A strict-correlation bound on the ground state of five electrons hopping on 9 sites of a simple cubic lattice

A finite lattice model has five spin-polarized electrons, at most one per site. The sites are A (1,0,0), B (1,0,1), C (0,1,1), D (1,1,1), E (1,2,1), F (0,3,1), G (1,3,1), H (1,1,2), J (1,2,2). The Coulomb pair energy 100/r is rounded to w = 100, 71, 58, 50, 45, 41, 35, 33, 32, 30 at squared distances r² = 1, 2, 3, 4, 5, 6, 8, 9, 10, 11. An attraction −w to each of A and D (−140 on the site itself) gives the rounded site energies v = A −211, B −200, C −158, D −211, E −145, F −75, G −82, H −145, J −106. With n_i counting the particles on site i, the Hamiltonian is Ĥ = T + Σ v_i n_i + W, where W is the total repulsion and T hops with amplitude −t = −30 along the bonds AB, BD, CD, DE, DH, EG, EJ, FG, HJ. E₀ is its lowest eigenvalue.

Bounds are rounded outwards (lower ones down, upper ones up). Gaps come from the printed numbers.

The pair energies are
    B  C   D   E  F   G   H   J
A 100 58  71  45 30  32  45  35
B     71 100  50 32  33  71  45
C        100  71 50  45  71  58
D            100 45  50 100  71
E                71 100  71 100
F                   100  41  58
G                        45  71
H                           100

Upper bounds. Without hopping, the best configuration (list of occupied sites) is ABCGH, with repulsion 100 + 58 + 32 + 45 + 71 + 33 + 71 + 45 + 71 + 45 = 571 and site energy −796, so E₀ ≤ −225. A trial vector from diagonalizing 126 states gives E₀ ≤ −334.80, with ⟨n⟩ = A 0.99, B 0.88, C 0.75, D 0.41, E 0.20, F 0.43, G 0.49, H 0.41, J 0.43 (rounding makes them total 4.99). Gaps are relative to the 109.80 that hopping gains.

Lower bounds. For any potential u, Ĥ = (T + Σ (v_i + u_i) n_i) + (W − Σ u_i n_i). The first part describes free fermions, and is at least the sum of its lowest filled levels, which are rounded down here. The second is classical, and is at least its minimum over the 126 configurations.
1. Take u = 0. The filled levels sum to −259.67 − 226.10 − 175.57 − 165.72 − 151.71 = −978.77. The classical minimum is 517, at ACFGH. So E₀ ≥ −461.77 (gap 116%).
2. Take u = −v, which leaves bare hopping. The filled levels sum to −72.71 − 40.81 − 30.00 − 15.77 + 0.00 = −159.29. The classical minimum is 571 − 796 = −225, at ABCGH. So E₀ ≥ −384.29 (gap 45%).
3. Take the mean field of the trial occupations, Σ_{j≠i} w_ij ⟨n_j⟩, rounded and shifted: u = (13, 63, 54, 150, 115, 0, 8, 79, 49). The filled levels sum to −211.36 − 145.16 − 117.34 − 110.21 − 98.24 = −682.31. The classical minimum is 619 − 357 = 262, at ADEFH. So E₀ ≥ −420.31 (gap 78%).
4. Maximize over u, which is Kohn–Sham theory with the strictly correlated functional, and round: u = (61, 114, 101, 160, 99, 0, 17, 75, 49). The filled levels sum to −163.52 − 127.58 − 104.17 − 86.96 − 65.19 = −547.42. The classical minimum is 578 − 375 = 203, at ABCEF (tied with ABCEH, ABCGH, ABDFJ, ACDGH, ACDGJ and BCDGJ). So E₀ ≥ −344.42 (gap 8.8%).

Before u is rounded, mixtures of the free ground states and of the classical minima share one density, A 0.99, B 0.89, C 0.68, D 0.44, E 0.22, F 0.46, G 0.46, H 0.43, J 0.43 (uncertified). The determinant of the filled levels is itself a trial state, with energy at most −332.7. The gap of 9.62 has two sources: the trial vector lies 1.33 above step 4's sum of levels and 8.29 above its classical minimum. Eight of the vector's likeliest configurations are
configuration | repulsion W | Σu | W − Σu above its minimum | probability
ABCGH | 571 | 368 | 0 | 0.138
ABCGJ | 548 | 342 | 3 | 0.112
ABCFJ | 537 | 325 | 9 | 0.096
ABCFH | 569 | 351 | 15 | 0.090
ABDFJ | 587 | 384 | 0 | 0.060
ABDGJ | 608 | 401 | 4 | 0.057
ABCEF | 578 | 375 | 0 | 0.048
ABDGH | 647 | 427 | 17 | 0.042

Changing the hopping, with u optimized anew and each gap relative to that hopping's gain:
t | E₀ ≥, with u = 0 | E₀ ≥, best u | E₀ ≤ | gap
2 | −408.3 | −229.12 | −226.62 | 154%
5 | −409.6 | −239.85 | −233.73 | 70%
20 | −431.6 | −301.06 | −291.84 | 14%
30 | −461.8 | −344.42 | −334.80 | 8.8%
50 | −537.3 | −434.42 | −423.52 | 5.5%
200 | −1277.1 | −1190.63 | −1175.69 | 1.6%